Energy bounds for the spin-½ XX chain with bonds from the substitution A → AB, B → AAB

An infinite chain has spins Sₙ of length ½ (ħ = 1). A bond of type A adds SˣₙSˣₙ₊₁ + SʸₙSʸₙ₊₁ to H, and one of type B adds 0.75 (SˣₙSˣₙ₊₁ + SʸₙSʸₙ₊₁). The letters are those of the infinite word that A → AB, B → AAB generates. Bound the ground-state energy per site, e.

Bounds are rounded outwards (lower ones down, upper ones up). Gaps come from the printed bounds.

The word begins ABAABABABAABABAABABAABAB. The letter counts transform by [[1, 2], [1, 1]], with leading eigenvalue 1 + √2, so A and B have frequencies 2 − √2 and −1 + √2. Counting longer words in the substituted ones gives theirs likewise. Share each term equally among the windows of three spins that hold it. H is the sum of the windows' operators, so e is at least the mean of their lowest levels.

bonds | frequency | operator | lowest level
AA | 3 − 2√2 | 0.5 (Sˣ₁Sˣ₂ + Sʸ₁Sʸ₂) + 0.5 (Sˣ₂Sˣ₃ + Sʸ₂Sʸ₃) | −√2/4 ≈ −0.3536
AB | −1 + √2 | 0.5 (Sˣ₁Sˣ₂ + Sʸ₁Sʸ₂) + 0.375 (Sˣ₂Sˣ₃ + Sʸ₂Sʸ₃) | −0.3125
BA | −1 + √2 | 0.375 (Sˣ₁Sˣ₂ + Sʸ₁Sʸ₂) + 0.5 (Sˣ₂Sˣ₃ + Sʸ₂Sʸ₃) | −0.3125

So e ≥ −0.3196.

On five spins equal shares give −0.3089. Shares may depend on the word, if they still add up along the chain. These optimized and rounded ones do better:

bonds | frequency | operator | lowest level
AABA | 3 − 2√2 | 0.2 (Sˣ₁Sˣ₂ + Sʸ₁Sʸ₂) + 0.35 (Sˣ₂Sˣ₃ + Sʸ₂Sʸ₃) + 0.25 (Sˣ₃Sˣ₄ + Sʸ₃Sʸ₄) + 0.15 (Sˣ₄Sˣ₅ + Sʸ₄Sʸ₅) | −0.3180
ABAA | 3 − 2√2 | 0.15 (Sˣ₁Sˣ₂ + Sʸ₁Sʸ₂) + 0.3 (Sˣ₂Sˣ₃ + Sʸ₂Sʸ₃) + 0.35 (Sˣ₃Sˣ₄ + Sʸ₃Sʸ₄) + 0.2 (Sˣ₄Sˣ₅ + Sʸ₄Sʸ₅) | −0.3337
ABAB | −4 + 3√2 | 0.15 (Sˣ₁Sˣ₂ + Sʸ₁Sʸ₂) + 0.25 (Sˣ₂Sˣ₃ + Sʸ₂Sʸ₃) + 0.35 (Sˣ₃Sˣ₄ + Sʸ₃Sʸ₄) + 0.15 (Sˣ₄Sˣ₅ + Sʸ₄Sʸ₅) | −(3 + √83)/40 ≈ −0.3028
BAAB | 3 − 2√2 | 0.1 (Sˣ₁Sˣ₂ + Sʸ₁Sʸ₂) + 0.3 (Sˣ₂Sˣ₃ + Sʸ₂Sʸ₃) + 0.3 (Sˣ₃Sˣ₄ + Sʸ₃Sʸ₄) + 0.1 (Sˣ₄Sˣ₅ + Sʸ₄Sʸ₅) | −(1 + √19)/20 ≈ −0.2679
BABA | −4 + 3√2 | 0.15 (Sˣ₁Sˣ₂ + Sʸ₁Sʸ₂) + 0.35 (Sˣ₂Sˣ₃ + Sʸ₂Sʸ₃) + 0.2 (Sˣ₃Sˣ₄ + Sʸ₃Sʸ₄) + 0.15 (Sˣ₄Sˣ₅ + Sʸ₄Sʸ₅) | −(3 + √74)/40 ≈ −0.2901

So e ≥ −0.3017.

From above, cut the chain into blocks in symmetrized ground states, so that cut bonds average to zero. For example, open blocks have ground energies −0.500 for A, −0.375 for B, −1.008 for AAB, −1.068 for ABA and −0.901 for BAB. Optimized cuts give e ≤ −0.224 for blocks of up to 2 spins, −0.254 for 4, −0.264 for 6, −0.271 for 8, −0.276 for 10, −0.279 for 12 and −0.279 for 14. With up to six, the main blocks are BABAA (42.6% of the spins), ABABA (42.6%) and ABAA (14.7%), which as rounded add up to 99.9%. After 8 substitutions A and B become blocks of 985 and 1393 spins that tile the chain with the frequencies of A and B. On them, matrix-product states of bond dimension 16 have energies of at most −283.51 and −400.99, so the mean energy over the mean length gives e ≤ −0.2878.

In the optimized lower bounds below, each window may pass to the next any operator on their common spins, which can beat the shares printed above. A gap is the distance to −0.2878, as a fraction of |e| ≈ 0.2878.

spins | words | equal shares | gap | optimized | gap | time
3 | 3 | −0.3196 | 11% | −0.3196 | 11% | 0.1 s
4 | 4 | −0.336 | 17% | −0.319 | 11% | 0.2 s
5 | 5 | −0.3089 | 7.3% | −0.3014 | 4.7% | 0.4 s
6 | 6 | −0.316 | 9.8% | −0.300 | 4.2% | 1 s
7 | 7 | −0.304 | 5.6% | −0.2945 | 2.3% | 8 s

Hence −0.2945 ≤ e ≤ −0.2878. The lower bound comes from the optimized windows of seven spins in this table, by a separate certificate that is not printed.